Casimir bounds for Cu₆Ni₆ as a ring of 3 linked cubanes

Sites 1, 4, 5, 8, 9, 12 are Cu²⁺ (s = 1/2); sites 2, 3, 6, 7, 10, 11 are Ni²⁺ (s = 1). H = Σ J Sᵢ·Sⱼ over 21 bonds (model values, cm⁻¹):
J = 40 on 1–2, 1–3, 2–4, 3–4, 5–6, 5–7, 6–8, 7–8, 9–10, 9–11, 10–12, 11–12
J = 20 on 1–12, 4–5, 8–9
J = −20 on 1–4, 5–8, 9–12
J = 4 on 2–3, 6–7, 10–11
Bound E₀, the lowest of its 46,656 energies, by splitting H into solvable pieces.

Bounds are rounded outwards (lower ones down, upper ones up). Gaps, the slack and its shares come from the printed numbers.

If H is a sum of pieces, E₀ is at least the sum of their lowest eigenvalues. S(A) sums the spins on the sites A, so S(A)² = Σ s(s+1) + 2Σ Sᵢ·Sⱼ. Two such spins of sizes a and b, coupled to c (written a ⊗ b → c), have S(A)·S(B) = [c(c+1) − a(a+1) − b(b+1)]/2. Images are under the 48 symmetries generated by (6 7), (10 11), (2 3), (1 4)(5 12)(6 10)(7 11)(8 9) and (1 5 9)(2 6 10)(3 7 11)(4 8 12).

Minimizing each bond, E₀ ≥ −12×40×(1/2)×(1 + 1) − 3×20×(1/2)×(1/2) − 3×20×(1/2)×(1/2 + 1) − 3×4×1×(1 + 1) = −564. That would need S₁·S(2,3,12) = −2×1 − 0.75 = −2.75, below its minimum −1.75.

A star is a site with some of its neighbours. A linear program shares the couplings among stars:
  10 S₁·S(2,3,12) ≥ −10×(1/2)×(5/2 + 1) = −17.5 [6 images]
  2 S₂·S(1,3,4) ≥ −2×1×(2 + 1) = −6 [6 images]
  28 S₁·S(2,3) ≥ −28×(1/2)×(2 + 1) = −42; likewise S₄·S(2,3), S₅·S(6,7), S₈·S(6,7), S₉·S(10,11) and S₁₂·S(10,11)
  −20 S₁·S₄ ≥ −20×(1/2)×(1/2) = −5; likewise S₅·S₈ and S₉·S₁₂
Pairs in several pieces get their full J: 28 + 10 + 2 = 40 on 1–2; 2×10 = 20 on 1–12; 2×2 = 4 on 2–3 (and pairs equivalent by symmetry). So E₀ ≥ −6×17.5 − 6×6 − 6×42 − 3×5 = −408. No weights do better: ⟨Sᵢ·Sⱼ⟩ = −0.75 on 1–2, 1–3, 2–4, 3–4, 5–6, 5–7, 6–8, 7–8, 9–10, 9–11, 10–12, 11–12; 0.25 on 1–4, 5–8, 9–12; −0.25 on 1–12, 4–5, 8–9; −1.5 on 2–3, 6–7, 10–11 obeys all such inequalities at this energy. But it makes S(1,2,3,4)² = 5.5 + 2×(−4×0.75 + 0.25 − 1.5) = −3, below its minimum 0.

Adding triangles and tetrahedra:
  10 S₁·S(2,3,12) ≥ −10×(1/2)×(5/2 + 1) = −17.5 [6 images]
  2 S(1,2,3,4)² ≥ 0; likewise S(5,6,7,8)² and S(9,10,11,12)²
  26 S₁·S(2,3) ≥ −26×(1/2)×(2 + 1) = −39; likewise S₄·S(2,3), S₅·S(6,7), S₈·S(6,7), S₉·S(10,11) and S₁₂·S(10,11)
  −24 S₁·S₄ ≥ −24×(1/2)×(1/2) = −6; likewise S₅·S₈ and S₉·S₁₂
Pairs in several pieces get their full J: 26 + 10 + 4 = 40 on 1–2; 4 − 24 = −20 on 1–4; 2×10 = 20 on 1–12 (and pairs equivalent by symmetry). Subtract the squares' s(s+1) terms, 12×0.75 + 12×2 = 33. So E₀ ≥ −6×17.5 − 6×39 − 3×6 − 33 = −390. Bicliques such as S(1,2)·S(3,4) gain nothing.

S(A)², S(B)² and S(A)·S(B) commute, so mixed pieces are solvable too, bonded or not:
  −0.1 S(1,2,3)·S(8,9,12) + 0.05 S(1,2,3)² is least at 3/2 ⊗ 3/2 → 3: −0.1×2.25 + 0.05×3.75 = −0.0375 [6 images]
  −2.1 S(1,8)·S(9,10,11,12) + 0.5 S(1,8)² + 0.55 S(9,10,11,12)² is least at 1 ⊗ 1 → 2: −2.1×1 + 0.5×2 + 0.55×2 = 0 [3 images]
  2.4 S₁·S(2,3,9,12) + 0.2 S(2,3,9,12)² is least at 1/2 ⊗ 3 → 5/2: 2.4×(−2) + 0.2×12 = −2.4 [6 images]
  −0.2 S₁·S(4,5,6,8) + 0.05 S(4,5,6,8)² is least at 1/2 ⊗ 1/2 → 1: −0.2×0.25 + 0.05×0.75 = −0.0125 [12 images]
  9.6 S₁·S(2,3,12) + 0.85 S(2,3,12)² is least at 1/2 ⊗ 5/2 → 2: 9.6×(−1.75) + 0.85×8.75 = −9.3625 [6 images]
  26.6 S(1,4)·S(2,3) − 0.75 S(2,3)² is least at 1 ⊗ 2 → 1: 26.6×(−3) − 0.75×6 = −84.3 [3 images]
  −21.5 S₁·S₄ ≥ −21.5×(1/2)×(1/2) = −5.375; likewise S₅·S₈ and S₉·S₁₂
Pairs in several pieces get their full J: 26.6 + 9.6 + 2.4 + 1.1 + 3×0.1 = 40 on 1–2; 1.1 + 2×0.4 + 4×0.1 − 4×0.2 − 21.5 = −20 on 1–4; 2.4 + 2×0.1 − 0.1 − 2×0.2 − 2.1 = 0 on 1–5; 0.4 − 2×0.1 − 0.2 = 0 on 1–6; 1 − 2×0.1 − 4×0.2 = 0 on 1–8; 1.7 + 0.4 + 0.1 − 0.1 − 2.1 = 0 on 1–10; 2×9.6 + 2×2.4 + 4×0.1 − 2×0.1 − 2×2.1 = 20 on 1–12; 2×1.7 + 1.1 + 2×0.4 + 2×0.1 − 1.5 = 4 on 2–3 (and pairs equivalent by symmetry). Subtract the squares' s(s+1) terms, 15.9×0.75 + 12.6×2 = 37.125. So E₀ ≥ −6×0.0375 − 6×2.4 − 12×0.0125 − 6×9.3625 − 3×84.3 − 3×5.375 − 37.125 = −377.1.

Any state's mean energy bounds E₀ from above. A collinear state with 2, 3, 5, 8, 10, 11 down frustrates 1–12, 2–3, 6–7, 10–11 and gives −12×20 − 5×5 + 3×4 + 5 = −248. In a coupled state Sᵢ acts as gᵢS(A) (projection theorem), with g = 1 at first. Joining A to B adds the energy K times the product S(A)·S(B), where K = Σ J gᵢgⱼ over the bonds between them:
  Align S(1,4) to 1: g = 1/2, inner bonds −20×0.25 = −5.
  Align S(2,3) to 2: g = 1/2, inner bonds 4×1 = 4.
  Align S(5,8) to 1: g = 1/2, inner bonds −20×0.25 = −5.
  Align S(6,7) to 2: g = 1/2, inner bonds 4×1 = 4.
  Align S(9,12) to 1: g = 1/2, inner bonds −20×0.25 = −5.
  Align S(10,11) to 2: g = 1/2, inner bonds 4×1 = 4.
  S(9,12) with S(10,11), 1 ⊗ 2 → 1: product (2 − 2 − 6)/2 = −3, K = 4×40×(1/2)×(1/2) = 40, energy −120; g scales by (2 − 3)/2 = −1/2 and 3/2.
  S(1,4) with S(2,3), 1 ⊗ 2 → 1: product (2 − 2 − 6)/2 = −3, K = 4×40×(1/2)×(1/2) = 40, energy −120; g scales by (2 − 3)/2 = −1/2 and 3/2.
  S(1,2,3,4) with S(9,10,11,12), 1 ⊗ 1 → 1: product (2 − 2 − 2)/2 = −1, K = 20×(−1/4)×(−1/4) = 1.25, energy −1.25; g scales by 1/2 and 1/2.
  S(1,2,3,4,9,10,11,12) with S(6,7), 1 ⊗ 2 → 1: product (2 − 2 − 6)/2 = −3, K = 0, energy 0; g scales by (2 − 3)/2 = −1/2 and 3/2.
  S(1,2,3,4,6,7,9,10,11,12) with S(5,8), 1 ⊗ 1 → 0: product (0 − 2 − 2)/2 = −2, K = 2×20×(1/16)×(1/2) + 4×40×(1/2)×(3/4) = 61.25, energy −122.5.
So E₀ ≤ −3×5 + 3×4 − 2×120 − 1.25 − 122.5 = −366.75, with S = 0.

method | certified E₀ | relative gap to −368.12
21 bonds | ≥ −564.00 | 53%
+ 90 stars | ≥ −408.00 | 11%
+ 15 triangles and tetrahedra | ≥ −390.00 | 5.9%
+ 9 bicliques | ≥ −390.00 | 5.9%
39 pieces as above | ≥ −377.10 | 2.4%
best mixed pieces found on pairs, ≤ 6 connected sites, stars or bicliques (<0.1 s) | ≥ −376.28 | 2.2%
SDP, ⟨O†O⟩ ≥ 0 for O linear in the spins (9 moments, <0.1 s) | ≥ −634.89 | 72%
SDP, O quadratic (138 moments, 0.1 s) | ≥ −368.28 | 0.043%
collinear | ≤ −248.00 | 33%
coupled | ≤ −366.75 | 0.37%
matrix-product state (23 multiplets kept, S = 0, 1 s) | ≤ −368.12 | 0

Uncertified ⟨Sᵢ·Sⱼ⟩, averaged over images, in the matrix-product state (coupled state in brackets): −0.747 (−0.750) on 1–2, 0.248 (0.250) on 1–4, −0.109 (−0.063) on 1–12, 1.000 (1.000) on 2–3. The last split's slack, −368.12 + 377.1 = 8.98, divides among its pieces by how far their means in that state (from unrounded correlations) exceed their minima:
piece | mean | minimum | share with images
9.6 S₁·S(2,3,12) + 0.85 S(2,3,12)² | −8.896 | −9.3625 | 31%
−2.1 S(1,8)·S(9,10,11,12) + 0.5 S(1,8)² + 0.55 S(9,10,11,12)² | 0.69 | 0 | 23%
2.4 S₁·S(2,3,9,12) + 0.2 S(2,3,9,12)² | −2.10 | −2.4 | 20%
26.6 S(1,4)·S(2,3) − 0.75 S(2,3)² | −84.01 | −84.3 | 10%
−0.1 S(1,2,3)·S(8,9,12) + 0.05 S(1,2,3)² | 0.095 | −0.0375 | 9%
−0.2 S₁·S(4,5,6,8) + 0.05 S(4,5,6,8)² | 0.032 | −0.0125 | 6%
−21.5 S₁·S₄ | −5.337 | −5.375 | 1%